A two-dimensional donor in a disc with a harmonic potential: Temple and Lehmann bounds

In effective atomic units, H = −½∇² − 2/r + 0.03125r² acts in the 2D continuum region r < 4, with ψ = 0 at r = 4. States go as e^(imφ). Enclose E, the second level with m = −2. Levels are counted within that sector.

Bounds, including intermediate ones, are rounded outwards (lower ones down, upper ones up). Gaps and percentages come from the printed numbers.

If E < ρ ≤ E₃, the third level, then (H − E)(H − ρ) ≥ 0. That gives Temple's E ≥ ⟨H⟩ − variance/(ρ − ⟨H⟩) whenever ⟨H⟩ < ρ. The term 0.03125r² is at least 0. Removing the wall at r = 4 lowers every level, to the Coulomb level n = 2 + 5/2 = 9/2, so E₃ ≥ −2²/(2·4.5²) ≥ −0.09877. A share 0.28 of the kinetic energy holds −2/r above its level n = 5/2, −0.32/0.28. The other 0.72 sees the empty cavity, whose third level exceeds 4.219, so E₃ ≥ 0.72·4.219 − 0.32/0.28 ≥ 1.894. The tangent 2/r ≤ (39/32)/r² + 32/39 turns the empty cavity's Bessel order 2 into 5/4. That function's third positive zero exceeds 10.54, so E₃ ≥ 10.54²/32 − 32/39 ≥ 2.651. Rounding down, take ρ = 2.6.

Put r = 4x and write the radial function as r² f(x). On 0 < x < 1,
  Hf = [−x f″ − 5f′ − (16 − 16x³)f]/(32x).
The measure is x⁵ dx, and f needs f(1) = 0. The first three basis functions are
  f₁ = 1 − x,  Hf₁ = −(11/32)/x + 1/2 + ½x² − ½x³
  f₂ = x − x²,  Hf₂ = −(5/32)/x − 1/8 + ½x + ½x³ − ½x⁴
  f₃ = x² − x³,  Hf₃ = −3/8 + (5/32)x + ½x² + ½x⁴ − ½x⁵
i, j | ⟨fᵢ, fⱼ⟩ | ⟨fᵢ, Hfⱼ⟩ | ⟨Hfᵢ, Hfⱼ⟩
1, 1 | 1/168 | 37/20160 | 51697/14192640
1, 2 | 1/252 | 389/221760 | 783203/184504320
2, 2 | 1/360 | 97/55440 | 26815/5271552
1, 3 | 1/360 | 1387/887040 | 140381/30750720
2, 3 | 1/495 | 18589/11531520 | 518293/92252160
3, 3 | 1/660 | 2207/1441440 | 2347949/369008640

The 2×2 secular equation 38720ε² − 78232ε + 6595 = 0 has roots 0.088147 and 1.9324 (rounded up), so E ≤ 1.9324. Lehmann's vector, which maximizes the Temple bound, is near
  f = 2f₁ − f₂ = 2 − 3x + x²,
  Hf = −(17/32)/x + 9/8 − ½x + x² − (3/2)x³ + ½x⁴,
with ⟨H⟩ = 115/594 ≈ 0.1936 and variance 0.2124. Subtracting 0.2124/2.406 ≈ 0.0883 gives E ≥ 0.1053.
The 3×3 secular equation ε³ − 6.08585ε² + 6.47196ε − 0.366112 ≈ 0 has roots 0.059911, 1.2905 and 4.7355 (rounded up), so E ≤ 1.2905. Lehmann's vector is near
  f = 8f₁ − 21f₂ + 12f₃ = 8 − 29x + 33x² − 12x³,
  Hf = (17/32)/x + 17/8 − (69/8)x + 10x² − (29/2)x³ + (33/2)x⁴ − 6x⁵,
with ⟨H⟩ = 11383/8580 ≈ 1.3267 and variance 0.1312. Subtracting 0.1312/1.273 ≈ 0.1031 gives E ≥ 1.223.

More polynomials close the gap, which is given relative to Δ = E₃ − E ≈ 1.86:
functions | Ritz upper | Temple with Ritz's vector | Lehmann lower | gap/Δ | seconds
2 | 2.0 | −5.1 | 0.1 | 1.0 | 0.002
3 | 1.291 | 1.018 | 1.229 | 0.033 | 0.003
4 | 1.272 | 1.250 | 1.257 | 0.0081 | 0.004
5 | 1.2693 | 1.2599 | 1.2664 | 0.0016 | 0.006
7 | 1.268838 | 1.268785 | 1.268817 | 1.1e-5 | 0.01
9 | 1.268836519 | 1.268836421 | 1.268836480 | 2.1e-8 | 0.02

The lower bound that each floor gives, with three functions (the last is min Hψ/ψ for a polynomial with two nodes):
floor | ρ | Lehmann
free atom | −0.09877 | no bound
shared kinetic energy | 1.894 | 1.1223
inverse-square tangent | 2.651 | 1.2324
local energy | 3.12 | 1.2553
At ρ = 2.6, raising the lower bound from 1.229 to 1.268836480 closes 64% of the 3-function gap.

Local-energy bounds on the lowest level at four values of m:
m | lower | upper
0 | −7.9971 | −7.9970
1 | −0.8057 | −0.8056
2 | 0.0589 | 0.0590
3 | 0.6707 | 0.6708
So E lies above the lowest levels of m = 0, 1, 2 and 3.